How low can the energy of SiCl₄ go?

82 nonrelativistic electrons move in the continuum among 5 fixed point nuclei: four of charge 17 and one of charge 14. All Coulomb terms are included. E is the infimum of the ground-state energy, in hartrees, over all positions of the nuclei at which balls around them don't overlap, of radius 1.4 bohr for Cl and 1.4 bohr for Si. Bound it by hand.

Final and intermediate bounds are rounded outwards (lower ones down, upper ones up), with the constant K rounded down. Gaps come from the printed bounds.

1. The united atom. Drop every repulsion, and give a nucleus of charge Z the share Z/82 of the kinetic energy. The Hamiltonian becomes an average of bare atoms of charge 82, whose shells fill as 2, 8, 18, 32, 22:
E ≥ −3362·(2 + 8/4 + 18/9 + 32/16 + 22/25) ≥ −29855.

2. The nearest nucleus. The potential is linear in each nuclear charge, so at worst each is 0 or 17. By Baxter's inequality the whole potential energy is at least −Σ 35/dᵢ, where dᵢ is electron i's distance from the nearest nucleus. The kinetic energy at density ρ is at least K∫ρ^(5/3) (Lieb–Thirring), with K = 2.23 (Frank, Hundertmark, Jex and Nam), and Kρ^(5/3) − Wρ ≥ −cW₊^(5/2) with c = 0.4(0.6/K)^(3/2). Here c ≤ 0.0559. For W = 35/d − 35/0.38, ∫W₊^(5/2) ≤ 5·(5π²/4)·35^(5/2)·√0.38 ≤ 275600, so
E ≥ −0.0559·275600 − 82·35/0.38 ≥ −22959.

3. Neutral balls. By Lieb and Oxford, Σ 1/rᵢⱼ averages at least the Hartree energy D less 1.68∫ρ^(4/3). Since 1.68ρ^(4/3) ≤ 0.18ρ^(5/3) + 0.84²ρ/0.18, that costs 0.84²·82/0.18 ≤ 321.5 and leaves K = 2.05, with c ≤ 0.0634. Replace D by its tangent at a set of spherical clouds, each of which screens one nucleus to W = Z(1 − r/R)²/r within a radius R that fits in its ball. By Newton's theorem the clouds' mutual energy cancels the nuclear repulsion. Each cloud's own energy is 2Z²/(3R), and ∫W^(5/2) = (2048π/693)Z^(5/2)√R.
Cl, with R = 0.67: 2·17²/(3·0.67) + 0.0634·(2048π/693)·17^(5/2)·√0.67 ≤ 861.7
Si, with R = 0.72: 2·14²/(3·0.72) + 0.0634·(2048π/693)·14^(5/2)·√0.72 ≤ 547.8
So E ≥ −4·861.7 − 547.8 − 321.5 ≥ −4317.

4. Separate atoms as the trial state. For this bound, take the fillings 1s² 2p⁶ 2s² 3d⁷ and 1s² 2p⁶ 2s² 3d⁴, which needn't be the atom's own. Average over determinants and drop exchange. By Newton's theorem each pair repels by at most ⟨1/r⟩ of its later member, so each subshell sees a point charge Z* and can be hydrogenic. Within a nodeless one there is a further factor 1 − C(4n, 2n)/16ⁿ, at most 5/8 for 1s, 0.73 for 2p and 0.78 for 3d. Some combination of hydrogenic 1s and 2s is orthogonal to the 1s already chosen, and serves as 2s with energy at most −Z*²/8.
Cl 1s²: Z* = 17 − 5/16 = 16.6875, energy −2·16.6875²/2 ≤ −278.4
Cl 2p⁶: Z* = 17 − 2 − 2.5·0.73 = 13.175, energy −6·13.175²/8 ≤ −130.1
Cl 2s²: Z* = 17 − 8 − 0.5 = 8.5, energy −2·8.5²/8 ≤ −18.0
Cl 3d⁷: Z* = 17 − 10 − 3·0.78 = 4.66, energy −7·4.66²/18 ≤ −8.4
Si 1s²: Z* = 14 − 5/16 = 13.6875, energy −2·13.6875²/2 ≤ −187.3
Si 2p⁶: Z* = 14 − 2 − 2.5·0.73 = 10.175, energy −6·10.175²/8 ≤ −77.6
Si 2s²: Z* = 14 − 8 − 0.5 = 5.5, energy −2·5.5²/8 ≤ −7.5
Si 3d⁴: Z* = 14 − 10 − 1.5·0.78 = 2.83, energy −4·2.83²/18 ≤ −1.7
Adding the atoms, E ≤ −4·434.9 − 274.1 ≤ −2013.

Result: −4317 ≤ E ≤ −2013. Relative to the trial state's total binding, 2013, the gaps are 1383% (united atom), 1041% (Baxter and Lieb–Thirring) and 114% (neutral balls).